A donor in a parabolic wire and a parallel magnetic field

The confinement has ω_x = 1 and ω_y = 2, and B = 0.5 lies along z. In effective atomic units and without spin, H = ½(p + A)² + ½x² + 2y² − 1/r, with A = (−(1/3)y, (1/6)x, 0). Enclose E, the lowest level with even parity under (x, y) → (−x, −y) and odd parity under z → −z, in the 3D continuum.

Bounds, including intermediate ones, are rounded outwards (lower ones down, upper ones up). Gaps and percentages come from the printed numbers.

Expanded, H = H₀ − 1/r with H₀ = ½p² + (37/72)x² + (37/18)y² + (1/6)x p_y − (1/3)y p_x. Its normal modes have Ω⁴ − 5.25Ω² + 4 = 0, or Ω = 0.9617 and 2.080, and motion along z is free. So its spectrum in the sector starts at E₀ ≈ 1.521.

By the diamagnetic inequality in the half-space z > 0, 0.18(p + A)² − 1/r ≥ −0.125/0.36. The rest of H is at least 1.2106, so E ≥ 0.8633. Giving 0.18p² to the attraction puts its level n = 2 at −0.125/0.36. Then H₀ − 0.18p² has Ω⁴ − 3.4Ω² + 1.5876 = 0, or Ω = 0.74751 and 1.6856, so it's at least 1.2165. Together, E ≥ 0.8692. From above, the trial function r e^(−λr) with nℓ, m = 2p, 0 has ⟨H⟩ = 0.5λ² − 0.5λ + (185/48)/λ², and λ = 1.8 gives E ≤ 1.9096.

To prove E ≥ ε, show that H − ε has no negative eigenvalue. For a share t of the kinetic energy, write H − ε = [t(p² + λ²)/2 − 1/r] + W. The bracket is diagonal in the Sturmians, which are Coulomb functions with the common exponent λ and ⟨1/r⟩ = 1. Its entries are tλn − 1, with n = radial nodes + ℓ + 1, so only the first few are negative. If W ≥ 0, then W ≥ WP(PWP)⁻¹PW for any projector P (Aronszajn), and with P on a few Sturmians that leaves a finite matrix. For one function φ, with w = ⟨s, Wφ⟩ on each Sturmian s, the determinant changes sign, so that one negative eigenvalue is lifted, if ⟨φ, Wφ⟩ + Σw²/(tλn − 1) < 0. Sturmians left out of a table have w = 0.

Take t = 0.17, λ = 2.2 and ε = 0.94. Then H₀ − 0.085p² has Ω⁴ − (3151/720)Ω² + 2.724 = 0, or Ω = 0.8669 and 1.904, so it's at least 1.3854. That is at least ε + tλ²/2 = 1.3514, so W ≥ 0. For the single Sturmian φ with nℓ, m = 2p, 0,
  Wφ = [3.652/r − 3.36 + (37/72)x² + (37/18)y² + (1/6)x p_y − (1/3)y p_x]φ.
The table has each operator's element between s and φ at λ = 1. By scaling, w is their sum with the weights −3.36/2.2 ≈ −1.5273, (37/72)/2.2³ ≈ 0.048262, (37/18)/2.2³ ≈ 0.19305, (1/6)/2.2 ≈ 0.075758 and (−1/3)/2.2 ≈ −0.15152, plus 3.652 for s = φ.
s (nℓ, m) | overlap | x² | y² | x p_y | y p_x | w | tλn − 1 | w²/(tλn − 1)
2p, 0 | 2 | 3 | 3 | 0 | 0 | 1.321 | −0.252 | −6.925
3p, 0 | −1 | −9/2 | −9/2 | 0 | 0 | 0.4414 | 0.122 | 1.597
4p, 0 | 0 | 9√10/10 | 9√10/10 | 0 | 0 | 0.6868 | 0.496 | 0.9510
4f, 2 | 0 | 2√3 | −2√3 | √3/2 | √3/2 | −0.5672 | 0.496 | 0.6486
4f, 0 | 0 | −6√10/5 | −6√10/5 | 0 | 0 | −0.9157 | 0.496 | 1.691
4f, −2 | 0 | 2√3 | −2√3 | −√3/2 | −√3/2 | −0.4359 | 0.496 | 0.3831
5p, 0 | 0 | −3√5/10 | −3√5/10 | 0 | 0 | −0.1619 | 0.87 | 0.03013
5f, 2 | 0 | −√6/2 | √6/2 | 0 | 0 | 0.1773 | 0.87 | 0.03613
5f, 0 | 0 | 3√5/5 | 3√5/5 | 0 | 0 | 0.3238 | 0.87 | 0.1205
5f, −2 | 0 | −√6/2 | √6/2 | 0 | 0 | 0.1773 | 0.87 | 0.03613
The last column and ⟨φ, Wφ⟩ = 1.321 add up to −0.11 < 0. That lifts the bracket's only negative entry, so E ≥ 0.94.

Now P takes all Sturmians with n ≤ N. The upper bound is Rayleigh–Ritz's in the same shells, with its own λ, and both are checked in interval arithmetic.
N | functions | λ | t | lower | upper | gap/binding | seconds, given λ
2 | 1 | 2.1 | 0.19 | 0.94 | 1.91 | 3.1 | 0.02
3 | 2 | 1.6 | 0.25 | 0.99 | 1.78 | 2.5 | 0.02
4 | 6 | 2.4 | 0.13 | 1.04 | 1.42 | 1.2 | 0.02
6 | 19 | 3 | 0.079 | 1.10 | 1.286 | 0.59 | 0.02
8 | 44 | 3 | 0.07 | 1.145 | 1.241 | 0.30 | 0.03
11 | 110 | 2.5 | 0.088 | 1.172 | 1.221 | 0.16 | 0.06
15 | 280 | 3 | 0.061 | 1.194 | 1.2085 | 0.046 | 0.3
18 | 489 | 4 | 0.036 | 1.2006 | 1.2058 | 0.017 | 1
With E₀ ≈ 1.52069, the binding energy obeys 0.3148 ≤ E₀ − E ≤ 0.3201, and relative gaps use its lower end. The earlier lower bounds fall short of the best upper one by 109% (diamagnetic inequality), 107% (shared kinetic energy) and 84% (one-function projection).

Keeping only the lowest angular momenta, at N = 15 and the same λ, with t searched afresh:
max ℓ | its weight in ψ at N = 18 (uncertified) | lower | upper
1 | 0.6606 | 0.95 | 1.74
3 | 0.2317 | 1.06 | 1.39
5 | 0.0731 | 1.124 | 1.279
7 | 0.0234 | 1.156 | 1.238
9 | 0.0076 | 1.175 | 1.221

The best Ritz function's moments (uncertified), with the first trial's in brackets, are ⟨1/r⟩ ≈ 0.527 (0.900), ⟨x²⟩ ≈ 0.461 (0.463), ⟨y²⟩ ≈ 0.242 (0.463), ⟨z²⟩ ≈ 6.13 (1.39) and ⟨L_z⟩ ≈ 0.00113 (0).

Other levels, bounded the same way:
sector | level | lower | upper | level − E ≥ | ≤
even m, even in z | 1 | 0.37210 | 0.37212 | −0.83370 | −0.82848
odd m, even in z | 1 | 1.83588 | 1.83630 | 0.63008 | 0.63570

Varying a factor on the confining frequencies:
factor | E₀ | binding at least | at most
0.3 | 0.5148 | 0.25750 | 0.25786
0.7 | 1.079 | 0.2958 | 0.3011
1 | 1.521 | 0.3148 | 0.3201